Closed-walk bounds for the Γ-matrix Kitaev model on the square-kagome lattice, K = (2, 3)

Spins 3/2, each with five anticommuting Hermitian matrices Γ that square to 1, sit on the infinite square-kagome lattice (corner-sharing triangles around squares and octagons). Its 2D cell has six sites (A1, A2, B1 to B4), and B2(0,1) is B2 shifted by (0,1) cells. Each cell's twelve bonds form two symmetry classes:
class 1, K₁ = 2: A1–B1, A1–B2(0,1), A1–B3, A1–B4(0,1), A2–B1(−1,0), A2–B2(−1,0), A2–B3, A2–B4 (making a connected net)
class 2, K₂ = 3: B1–B2, B1–B3, B2–B4, B3–B4 (making squares)
A site uses a different Γ for each of its bonds in H = Σ K ΓᵢΓⱼ. Bound the ground-state energy per site, e, without assuming a flux sector.

Bounds are rounded outwards (lower ones down, upper ones up), and any percentage after “over” down. Gaps come from the printed bounds.

Kitaev's mapping turns H into free Majorana fermions with conserved bond signs uᵢⱼ = −uⱼᵢ = ±1. For the best signs, e = −⟨|ε|⟩/2, averaged over the eigenvalues ε of Mᵢⱼ = iKuᵢⱼ. Row sums show |ε| ≤ 10. The moments μₙ = ⟨εⁿ⟩ count closed walks, and odd loops cancel against their reverses. Let w₁, w₂, w₃, w₄, w₅ be the mean product of iu around these loops, from −1 (π flux) to 1:
w₁: B1–B2–B4–B3, one square a cell
w₂: A1–B1–B2–B4–A2–B3, four hexagons a cell
w₃: A2–B3–B1–A2(1,0)–B2–B4, two hexagons a cell
w₄: A1–B1–A2(1,0)–B3(1,0)–A1(1,0)–B4(1,1)–A2(1,1)–B2(0,1), one octagon a cell
w₅: A1–B2(0,1)–A2(1,1)–B1(0,1)–A1(0,1)–B3(0,1)–A2(0,1)–B4(0,1), one octagon a cell
With ΣK² = 16 at A1 and 26 at B1,
  μ₂ = 68/3
  μ₄ = 2764/3 + 108w₁
  μ₆ = 129896/3 + 11016w₁ + 1152w₂ + 576w₃
  μ₈ = 6558352/3 + 825552w₁ + 129024w₂ + 64512w₃ + (2048/3)w₄ + (2048/3)w₅

Cauchy–Schwarz gives e ≥ −√μ₂/2 ≥ −2.3805. An even polynomial that touches t = |ε| from above at 3 and 7 uses more:
  53361 + 9223t² − 137t⁴ + t⁶ − 42000t = (t − 3)²(t − 7)²(121 + 20t + t²) ≥ 0.
Averaging gives 42000⟨|ε|⟩ ≤ 538475/3 − 3780w₁ + 1152w₂ + 576w₃, which is at most 554999/3, at w₁ = −1, w₂ = 1 and w₃ = 1. So e ≥ −554999/252000 > −2.2024.

For a trial sector, take u = 1 along each bond as listed, but −1 on A1–B2(0,1) and B1–B2, repeated in every cell. Then w₁ = −1, w₂ = 1, w₃ = 1, w₄ = −1 and w₅ = −1, and this sector has μ₄ = 2440/3 and μ₆ = 102032/3. Hölder's inequality gives e ≤ −√(μ₂³/μ₄)/2 ≤ −1.8919, and polynomials under |ε| of degree 8, 12 and 60 give −2.0371, −2.0788 and −2.1431. An uncertified band sum is −2.1432.

Any even polynomial above |ε| on [0, 10] bounds e from below once every loop is given its worst flux. A linear program picks one of each degree, and Sturm's theorem checks it. The last two columns describe the uncertified optimum, and like the gap they use the loop relations.
degree | loop types | e ≥ | with loop relations | relative gap to −2.1431 | touches at t | w₁, w₂, w₃, w₄
2 | 0 | −2.3805 | −2.3805 | 11% | 4.8 | –
4 | 1 | −2.3027 | −2.3027 | 7.4% | 4.3, 10.0 | −1
6 | 3 | −2.1993 | −2.1993 | 2.6% | 2.9, 6.6 | −1, 1, 1
8 | 5 | −2.1869 | −2.1869 | 2.0% | 2.7, 6.4, 10.0 | −1, 1, 1, −1
10 | 14 | −2.1705 | −2.1566 | 0.63% | 1.9, 5.2, 7.2 | −1, 1, 1, −1
12 | 62 | −2.1705 | −2.1532 | 0.47% | 1.8, 5.0, 7.1, 10.0 | −1, 1, 1, −1
14 | 243 | −2.1705 | −2.1473 | 0.20% | 1.6, 4.6, 6.4, 7.5 | −1, 1, 1, −1
The 6008 loop relations at degree 14 are among the linear inequalities that follow when two loops' signs fix that of a third.

The best lower bound is the table's entry for degree 14 with loop relations, from a separate polynomial that isn't printed. So −2.1473 ≤ e ≤ −2.1431. At degree 14 with the loop relations, w₁ ≥ −0.9 would force e ≥ −2.1429, so over 95% of those squares have π flux; and w₂ ≤ 0.84 would force e ≥ −2.1428, so over 92% of those hexagons have zero flux; and w₃ ≤ 0.83 would force e ≥ −2.1429, so over 91% of those hexagons have zero flux. Only w₁, w₂ and w₃ were tested in this way.